Heat-bath dynamics of the paths of a 4-state Markov chain

A doubly infinite sequence of the letters a, b, c, d is a stationary Markov chain, whose transition matrix is [[1,2,1,1], [3,1,0,1], [3,2,0,0], [1,1,2,1]]/5. At rate 1 each site is redrawn given all the others. Bound the generator's gap Δ in equilibrium.

All bounds are rounded outwards (lower ones down, upper ones up). The percentage width comes from the printed bounds, as does the percentage after “at least”, which is rounded down.

Minus the generator is H = Σhᵢ, with projectors hᵢ = 1 − (conditional average over site i). In each context, with a dot for that site, the odds of a:b:c:d are
1:6:3:1 in a·a
2:2:2:1 in a·b
1:0:0:2 in a·c d·c
1:2:0:1 in a·d
3:3:0:1 in b·a
6:1:0:1 in b·b
3:0:0:2 in b·c
3:1:0:1 in b·d
1:2:0:0 in c·a
3:1:0:0 in c·b
3:2:0:0 in c·d
1:3:6:1 in d·a
2:1:4:1 in d·b
1:1:0:1 in d·d
Elsewhere its value is forced.
The moves connect all fillings of 2 or more sites, so only constants are invariant.

Path coupling gives Δ ≥ κ if a one-site difference between two copies always heals faster, by κ, than it spreads. The same update rule extends to forbidden configurations, so the copies may pass through those. The difference heals at rate 1, and spreads at the total variation by which it shifts a neighbour's law. When the site beyond is a, b, c, d, that is:
difference | left | right | worst total
a/b | 20/77, 9/28, 5/12, 17/88 | 30/77, 13/28, 4/15, 7/20 | 37/42
a/c | 9/11, 3/7, 2/3, 9/11 | 4/11, 13/28, 2/3, 7/20 | 49/33
a/d | 7/22, 8/35, 4/15, 6/11 | 3/11, 3/14, 0, 1/6 | 9/11
b/c | 4/7, 11/40, 1/4, 5/8 | 5/21, 1/8, 2/5, 1/5 | 41/40
b/d | 9/28, 3/20, 3/20, 1/2 | 6/11, 1/2, 4/15, 4/15 | 23/22
c/d | 1/2, 1/5, 2/5, 1/3 | 7/11, 5/8, 2/3, 1/3 | 7/6
So κ = 1 − 49/33 = −16/33, which fails.

H² is H plus anticommutators, and only nearby ones can be negative. They obey {hᵢ,hⱼ} ≥ −c(hᵢ + hⱼ), with c the largest canonical correlation below 1 between the two sites, given the rest. The leading cases, one for each nonzero value:
context | joint weights | c²
a··a | [[1,6,3,1], [6,6,0,2], [3,6,0,0], [1,3,6,1]] | 391314x³ − 164494x² + 9935x − 100 = 0, x = 0.350
a··b | [[2,2,2,1], [12,2,0,2], [6,2,0,0], [2,1,4,1]] | 206976x³ − 88380x² + 4343x − 50 = 0, x = 0.372
a··c | [[1,0,0,2], [6,0,0,4], [3,0,0,0], [1,0,0,2]] | 32/165
b··a | [[3,18,9,3], [3,3,0,1], [0,0,0,0], [1,3,6,1]] | 592900x² − 127765x + 4932 = 0, x = 0.165
b··b | [[6,6,6,3], [6,1,0,1], [0,0,0,0], [2,1,4,1]] | 39200x² − 9105x + 282 = 0, x = 0.195
c··a | [[3,18,9,3], [6,6,0,2], [0,0,0,0], [0,0,0,0]] | 13/60
c··b | [[6,6,6,3], [12,2,0,2], [0,0,0,0], [0,0,0,0]] | 0.262
d··a | [[1,6,3,1], [3,3,0,1], [6,12,0,0], [1,3,6,1]] | 335412x³ − 146025x² + 8536x − 100 = 0, x = 0.368
d··b | [[2,2,2,1], [6,1,0,1], [12,4,0,0], [2,1,4,1]] | 88704x³ − 39876x² + 2014x − 25 = 0, x = 0.394
d··c | [[1,0,0,2], [3,0,0,2], [6,0,0,0], [1,0,0,2]] | 172/495
So c ≤ 0.628: H² ≥ (1 − 2c)H has coefficient −0.256 and fails.

The transfer matrix on a, b, c, d is [[1,2,1,1], [3,1,0,1], [3,2,0,0], [1,1,2,1]]/5. From (x − 1)(125x³ + 50x² + 10x + 2) = 0 its top eigenvalue is 1, with left vector (71, 57, 27, 32) and right (1, 1, 1, 1). So P(aa) = 71/935, P(ab) = 142/935, P(ac) = 71/935, P(ad) = 71/935, P(ba) = 171/935, P(bb) = 57/935, P(bd) = 57/935, P(ca) = 81/935, P(cb) = 54/935, P(da) = 32/935, P(db) = 32/935, P(dc) = 64/935, P(dd) = 32/935.

Upper bounds. A test function Σₓe^(ikx)uₓ gives Δ ≤ f/S, its Dirichlet form over its variance, per site. Below, [w] is 1 where the string w occurs and 0 elsewhere. For u = [a] at k = π, f sums probability × rate × |change|² over one direction of each move that contributes: (c→a)a 81/935 × 1/11 × 1; a(b→a)a 426/4675 × 1/11 × 1; a(b→a)b 142/4675 × 2/7 × 1; a(b→a)d 142/4675 × 1/4 × 1; a(c→a)b 142/4675 × 2/7 × 1; a(d→a)a 71/4675 × 1/11 × 1; a(d→a)b 71/4675 × 2/7 × 1; a(d→a)c 142/4675 × 1/3 × 1; a(d→a)d 71/4675 × 1/4 × 1; b(b→a)a 171/4675 × 3/7 × 1; b(b→a)b 57/4675 × 3/4 × 1; b(b→a)d 57/4675 × 3/5 × 1; b(d→a)a 57/4675 × 3/7 × 1; b(d→a)b 57/4675 × 3/4 × 1; b(d→a)c 114/4675 × 3/5 × 1; b(d→a)d 57/4675 × 3/5 × 1; c(b→a)a 162/4675 × 1/3 × 1; c(b→a)b 54/4675 × 3/4 × 1; c(b→a)d 54/4675 × 3/5 × 1; d(b→a)a 96/4675 × 1/11 × 1; d(b→a)b 32/4675 × 1/4 × 1; d(b→a)d 32/4675 × 1/3 × 1; d(c→a)b 128/4675 × 1/4 × 1; d(d→a)a 32/4675 × 1/11 × 1; d(d→a)b 32/4675 × 1/4 × 1; d(d→a)c 64/4675 × 1/3 × 1; d(d→a)d 32/4675 × 1/3 × 1. S is the Fourier sum of the covariances at all distances, and both come from unrounded values. The best few distinct bounds from each length of string, with k the best multiple of π/2 or π/3 for each u:
u | mean | covariance at distance 0, 1, … | k | S | f | Δ ≤
[a] | 71/187 | 0.236, −0.0682, 0.0229 | π | 0.439 | 0.178 | 0.406
[c] | 27/187 | 0.124, −729/34969, −0.00352 | π | 0.1566 | 0.08719 | 0.557
[a] − [b] | 14/187 | 0.679, −0.203, 0.0673 | π | 1.282 | 0.5299 | 0.414
[a] − [c] | 4/17 | 1490/3179, −0.142, 0.0315 | π | 0.843 | 0.312 | 0.371
[ab] | 142/935 | 0.129, −0.0231, 0.0134 | π | 0.2185 | 0.1546 | 0.708
[ca] | 81/935 | 0.0791, −0.00750, 0.00289 | π | 0.1035 | 0.07895 | 0.763
Optimizing u on 2, 3, 4, 5 sites (9, 31, 105, 355 parameters, 1 s) gives Δ ≤ 0.314, 0.3039, 0.30349, 0.30347 at k = π.

Lower bounds. Let εₘ be the least nonzero level of m consecutive terms with the worst fixed boundary. Terms more than 1 apart commute, so their products are ≥ 0, and ‖h‖ ≤ 1. Squaring the block and adding its translates, as Knabe did, then gives Δ ≥ (mεₘ − 1)/(m − 1). Gosset and Mozgunov's weights j(m + 1 − j) on the terms give (25/21)(ε₄ − 1/5) at m = 4. A semidefinite program also finds a γ for which H² − γH splits into positive m-term pieces and positive distant products, so Δ ≥ γ.
m | largest matrix | εₘ ≥ | that boundary | Knabe | Gosset–Mozgunov | unknowns in the program | γ | seconds
2 | 13 | 0.3725 | d…b | none | none | 45 | 0.157 | 0.1
3 | 44 | 0.3485 | a…b | 0.0227 | 0.0673 | 688 | 0.2962 | 0.7
4 | 149 | 0.3319 | c…b | 0.1092 | 0.157 | 8475 | 0.30269 | 109

So 0.30269 ≤ Δ ≤ 0.30347, a width of 0.26% of the upper bound. The level ε₄ exceeds Δ by at least 9.3%.